Cluster expansion of a lattice gas on the sodalite net: how to share the energy among clusters

The infinite sodalite net has sites (2,1,0), (1,2,0), (2,0,1), (0,2,1), (1,0,2), (0,1,2), repeated with periods (2,2,2), (2,−2,2) and (−2,2,2), with metric R² = x² + y² + z². Each site has an occupation n = 0 or 1, and H = Σ V nᵢnⱼ + Σ W nᵢnⱼnₖ − Σ μ nᵢ, counting each pair once, with couplings labelled by symmetry class. W acts on every image of the right triangle (2,−1,0), (2,1,0), (2,0,1) (2 per site).

class | R² | example | pairs per site
1 | 2 | (2,1,0) to (1,2,0) | 2
2 | 4 | (2,−1,0) to (2,1,0) | 1

Bound the ground-state energy per site, E₀, for (V₁, V₂, W, μ) = (3, 2, −1, 6), (3, 1, 1, 2) and (3, 2, 1, 18).

With spatial averages θ = ⟨n⟩, P = ⟨nᵢnⱼ⟩ and T = ⟨nᵢnⱼnₖ⟩, the energy per site is E = 2V₁P₁ + V₂P₂ + 2WT − μθ. If a cluster's energy ε averages to E over its symmetry images, then E₀ ≥ min ε. Equal shares divide each coefficient by the number of such terms in the cluster. Optimized shares, from a linear program, move weight between terms that are congruent under the lattice's symmetries. Consistent marginals also allow differences of congruent products that are not in H, which average to zero too. Every bound is checked exactly on all states. The clusters need not be nested, and a site's letter also stands for its value.

sites | cluster | terms in θ, P₁, P₂, T | states up to symmetry
4 | a (2,0,−1), b (2,−1,0), c (2,1,0), d (2,0,1) | 4, 4, 2, 4 | 6
7 | a (2,0,−1), b (2,−1,0), c (2,1,0), d (1,2,0), e (3,2,0), f (2,3,0), g (2,0,1) | 7, 8, 4, 8 | 42
8 | a (−2,0,−1), b (2,0,−1), c (−2,−1,0), d (2,−1,0), e (−2,1,0), f (2,1,0), g (−2,0,1), k (2,0,1) | 8, 8, 4, 8 | 34
11 | a (2,0,−1), b (2,4,−1), c (1,−2,0), d (3,−2,0), e (2,−1,0), f (2,1,0), g (1,2,0), k (3,2,0), l (2,3,0), m (2,0,1), o (2,4,1) | 11, 12, 6, 10 | 420
12 | a (2,0,−1), b (0,2,−1), c (2,−1,0), d (2,1,0), e (−1,2,0), f (1,2,0), g (2,0,1), k (0,2,1), l (0,−1,2), m (−1,0,2), o (1,0,2), p (0,1,2) | 12, 15, 6, 12 | 720

The 4-site cluster can be checked by hand. The table below lists its states up to symmetry, with their sums of the terms in θ, P₁, P₂, T, and their energies.
For (3, 2, −1, 6), equal shares for (θ, P₁, P₂, T) are (−3/2, 3/2, 1, −1/2), which gives ε₁ ≥ −2.
For (3, 1, 1, 2), equal shares are (−1/2, 3/2, 1/2, 1/2), which gives ε₂ ≥ −1/2.
For (3, 2, 1, 18), equal shares are (−9/2, 3/2, 1, 1/2), which gives ε₃ ≥ −9.

abcd | sums of its terms | 2ε₁ | 2ε₂ | 2ε₃
0000 | 0, 0, 0, 0 | 0 | 0 | 0
0001 | 1, 0, 0, 0 | −3 | −1 | −9
0011 | 2, 1, 0, 0 | −3 | 1 | −15
0110 | 2, 0, 1, 0 | −4 | −1 | −16
0111 | 3, 2, 1, 1 | −2 | 5 | −18
1111 | 4, 4, 2, 4 | 0 | 14 | −16

For (3, 2, −1, 6), take particles only at (1,2,0), (3,2,0), (2,0,1), (0,1,2), (0,3,2), (2,0,3), with periods (4,0,0), (0,4,0), (0,0,4) (12-site cell, space group Pm-3n). Its moments (θ, P₁, P₂, T) are (1/2, 0, 1/2, 0), so E₀ ≤ −2. The table gives a lowest state of each cluster under equal shares, and its lower bounds. Gaps, in brackets, are relative to the ordering energy (a uniformly random configuration’s energy minus this one’s), −5/4 + 2 = 3/4. Consistent marginals gain nothing over optimized shares on these clusters. An entry “same” repeats the bound to its left.

sites | lowest state | equal | optimized
4 | 0110 | −2 | same
7 | 1001101 | −17/7 (57%) | −2
8 | 00111100 | −2 | same
11 | 11110011011 | −100/33 (137%) | −2
12 | 011100010110 | −2 | same

So E₀ = −2. On 7 sites equal shares pick 1001101, which, averaged over the cluster's symmetries, gives ⟨bc⟩ = 0 but ⟨ag⟩ = 1, although these are congruent.

For (3, 1, 1, 2), take the structure found for (3, 2, −1, 6). Its moments are (1/2, 0, 1/2, 0), so E₀ ≤ −1/2. Gaps, in brackets, are relative to the ordering energy, 1 + 1/2 = 3/2. Consistent marginals gain nothing over optimized shares on these clusters.

sites | lowest state | equal | optimized
4 | 0001 | −1/2 | same
7 | 1001101 | −9/14 (9.5%) | −1/2
8 | 00000011 | −1/2 | same
11 | 11110011011 | −26/33 (19%) | −1/2
12 | 000000110100 | −1/2 | same

So E₀ = −1/2. On 7 sites equal shares pick 1001101, which gives ⟨c⟩ = 0 but ⟨a⟩ = 1.

For (3, 2, 1, 18), take vacancies only at (3,2,0), (0,1,2), (2,0,3), with periods (4,0,0), (0,4,0), (0,0,4) (12-site cell, space group R32). Its moments are (3/4, 1/2, 1/2, 1/4), so E₀ ≤ −9. Gaps, in brackets, are relative to the ordering energy, −27/4 + 9 = 9/4. Consistent marginals gain nothing over optimized shares on these clusters.

sites | lowest state | equal | optimized
4 | 0111 | −9 | same
7 | 1101111 | −153/14 (86%) | −9
8 | 00111111 | −9 | same
11 | 11110011011 | −388/33 (123%) | −9
12 | 111011101101 | −48/5 (27%) | −9

So E₀ = −9. On 7 sites equal shares pick 1101111, which gives ⟨acg⟩ = 0 but ⟨abg⟩ = 1.

The linear programs for the two largest clusters took 0.2 s on 11 sites and 0.3 s on 12 sites.